Counting the bound states of the Hulthén potential

In the continuum in three dimensions, H = −∇² + V(r) (ħ = 1, mass ½), with V(r) = −150/(e^r − 1). For E = 0, −40 and −200, limit the number N(ℓ) of levels below E with angular momentum ℓ, and the total Σ(2ℓ + 1)N(ℓ).

Limits and their constants are rounded outwards to the digits shown (lower ones down, upper ones up), before being turned into whole counts. The tables' limits and the percentages come from the printed numbers.

In t = ln r, N(ℓ) counts the levels of −d²/dt² − q below −λ², where λ = ℓ + ½ and q = r²(E − V). At E = 0, q = 150r²/(e^r − 1), which peaks at r ≈ 1.6. As q ≤ 97.15 ≤ 10.5², only ℓ ≤ 9 can count (Hardy). Each nodal interval needs its own share of ∫q₊^p dt, where q₊ = max(q, 0) (Bargmann for p = 1, otherwise Glaser–Martin–Grosse–Thirring):
∫q₊ dt = 25π² ≈ 246.74, times 1/2, gives N ≤ 123.4/λ
∫q₊² dt ≈ 16164, times 3/16, gives N ≤ 3031/λ³
∫q₊⁴ dt ≈ 1.0516×10⁸, times 945/8192, gives N ≤ 12140000/λ⁷
∫√q₊ dt ≈ 38.476, times 2/π, gives N ≤ 24.50, as V is monotonic (Calogero–Cohn)
Solvable wells in t, with y ∝ r^b, give both limits. Morse's c + A(2y − y²) has ⌈(√A − √(λ² − c))/|b| − ½⌉ levels. Pöschl and Teller's c + Ay/(1 + y)² has ⌈(√(A + b²/4) − 2√(λ² − c))/b − ½⌉ levels. A negative count means none. Interval arithmetic proves:
(a) Aimed at ℓ = 6, y = √(r/1.6) allows q ≥ −95.8 + 190(2y − y²), so N ≥ ⌈27.068 − 2√(λ² + 95.8)⌉.
(b) Aimed at ℓ = 0, y = (r/2)^(3/4) allows q ≥ −2.56 + 81(2y − y²), so N ≥ ⌈11.500 − 4√(λ² + 2.56)/3⌉.
(c) Aimed at ℓ = 6, y = (r/1.4)² allows q ≤ 26.77 + 316y/(1 + y)², so N ≤ ⌈8.403 − √(λ² − 26.77)⌉ for λ² > 26.77.
(d) Aimed at ℓ = 0, y = (r/0.96)^(5/4) allows q ≤ 0.1 + 480y/(1 + y)², so N ≤ ⌈17.035 − 8√(λ² − 0.1)/5⌉.
The table has the three integral limits that depend on λ, which are to be rounded down, and the lettered ones, which are to be rounded up. Then come the range that all the limits prove, Calogero and Cohn's included, and the true N from a validated node count.
ℓ | p=1 | p=2 | p=4 | (a) | (b) | (c) | (d) | proved | N
0 | 246.8 | 24300 | 1560000000 | 7.46 | 9.26 | none | 16.42 | 10–17 | 12
1 | 82.3 | 899 | 711000 | 7.26 | 8.57 | none | 14.69 | 9–15 | 11
2 | 49.4 | 194 | 19900 | 6.86 | 7.54 | none | 13.07 | 8–14 | 9
3 | 35.3 | 70.7 | 1890 | 6.27 | 6.36 | none | 11.46 | 7–12 | 8
4 | 27.5 | 33.3 | 325 | 5.52 | 5.13 | none | 9.86 | 6–10 | 7
5 | 22.5 | 18.3 | 79.8 | 4.61 | 3.86 | 6.54 | 8.25 | 5–7 | 6
6 | 18.99 | 11.1 | 24.8 | 3.56 | 2.57 | 4.47 | 6.65 | 4–5 | 4
7 | 16.5 | 7.19 | 9.10 | 2.40 | 1.27 | 2.98 | 5.05 | 3 | 3
8 | 14.6 | 4.94 | 3.79 | 1.14 | −0.04 | 1.66 | 3.45 | 2 | 2
9 | 12.99 | 3.54 | 1.74 | −0.22 | −1.35 | 0.44 | 1.85 | 0–1 | 0
The total, 406, is bracketed by 10 + 27 + 40 + 49 + 54 + 55 + 52 + 45 + 34 = 366 and 17 + 45 + 70 + 84 + 90 + 77 + 65 + 45 + 34 + 19 = 546. For ℓ ≤ 9, Bargmann alone allows 2407, and all the integrals 1116. Numerically, as λ rises from ½, N drops at λ ≈ 0.7110, 1.5518, 2.3774, 3.1913, 3.9958, 4.7928, 5.5837, 6.3694, 7.1509, 7.9287, 8.7035 and 9.4757. These have Σλ ≈ 61.8320 and Σλ³ ≈ 3030.62, which are 50% and 99.99% of their Lieb–Thirring limits, 123.4 and 3031.

At E = −40, q = 150r²/(e^r − 1) − 40r², which peaks at r ≈ 0.74 and vanishes at 1.56. As q ≤ 53.05 ≤ 7.5², only ℓ ≤ 6 can count. The integrals are about 109.52, 3897.3, 7551200 and 23.435, so N ≤ 54.76/λ, 730.8/λ³, 871100/λ⁷ and 14.92.
(a) Aimed at ℓ = 0, y = r/0.74 allows q ≥ 53(2y − y²), so N ≥ ⌈6.780 − λ⌉.
(b) Aimed at ℓ = 4, y = (r/0.59)^(5/2) allows q ≤ 14.08 + 200y/(1 + y)², so N ≤ ⌈5.179 − 4√(λ² − 14.08)/5⌉ for λ² > 14.08.
(c) Aimed at ℓ = 0, y = (r/0.74)^(3/4) allows q ≤ 0.05 + 53(2y − y²), so N ≤ ⌈9.207 − 4√(λ² − 0.05)/3⌉.
ℓ | p=1 | p=2 | p=4 | (a) | (b) | (c) | proved | N
0 | 109.6 | 5850 | 112000000 | 6.28 | none | 8.62 | 7–9 | 7
1 | 36.6 | 217 | 51000 | 5.28 | none | 7.23 | 6–8 | 6
2 | 21.91 | 46.8 | 1430 | 4.28 | none | 5.89 | 5–6 | 5
3 | 15.7 | 17.1 | 136 | 3.28 | none | 4.55 | 4–5 | 4
4 | 12.2 | 8.02 | 23.4 | 2.28 | 3.20 | 3.22 | 3–4 | 3
5 | 9.96 | 4.40 | 5.73 | 1.28 | 1.97 | 1.88 | 2 | 2
6 | 8.43 | 2.67 | 1.78 | 0.28 | 0.94 | 0.55 | 1 | 1
The total, 140, is bracketed by 7 + 18 + 25 + 28 + 27 + 22 + 13 = 140 and 9 + 24 + 30 + 35 + 36 + 22 + 13 = 169.

At E = −200, q = 50r²(3/(e^r − 1) − 4), which peaks at r ≈ 0.28 and vanishes at 0.560. As q ≤ 20.72 ≤ 5.5², only ℓ ≤ 4 can count. The integrals are about 41.609, 575.13, 169330 and 14.345, so N ≤ 20.81/λ, 107.9/λ³, 19540/λ⁷ and 9.14.
(a) Aimed at ℓ = 3, y = r/0.28 allows q ≥ −0.35 + 21(2y − y²), so N ≥ ⌈4.082 − √(λ² + 0.35)⌉.
(b) Aimed at ℓ = 0, y = r/0.26 allows q ≥ 19(2y − y²), so N ≥ ⌈3.858 − λ⌉.
(c) Aimed at ℓ = 3, y = r/0.3 allows q ≤ 3.11 + 18(2y − y²), so N ≤ ⌈3.743 − √(λ² − 3.11)⌉ for λ² > 3.11.
(d) Aimed at ℓ = 0, y = r/0.38 allows q ≤ 0.03 + 28(2y − y²), so N ≤ ⌈4.792 − √(λ² − 0.03)⌉.
ℓ | p=1 | p=2 | p=4 | (a) | (b) | (c) | (d) | proved | N
0 | 41.7 | 864 | 2510000 | 3.30 | 3.35 | none | 4.33 | 4–5 | 4
1 | 13.9 | 31.98 | 1150 | 2.46 | 2.35 | none | 3.31 | 3–4 | 3
2 | 8.33 | 6.91 | 32.1 | 1.51 | 1.35 | 1.98 | 2.30 | 2 | 2
3 | 5.95 | 2.52 | 3.04 | 0.53 | 0.35 | 0.72 | 1.30 | 1 | 1
4 | 4.63 | 1.19 | 0.53 | −0.46 | −0.65 | −0.39 | 0.30 | 0 | 0
The total, 30, is bracketed by 4 + 9 + 10 + 7 = 30 and 5 + 12 + 10 + 7 = 34.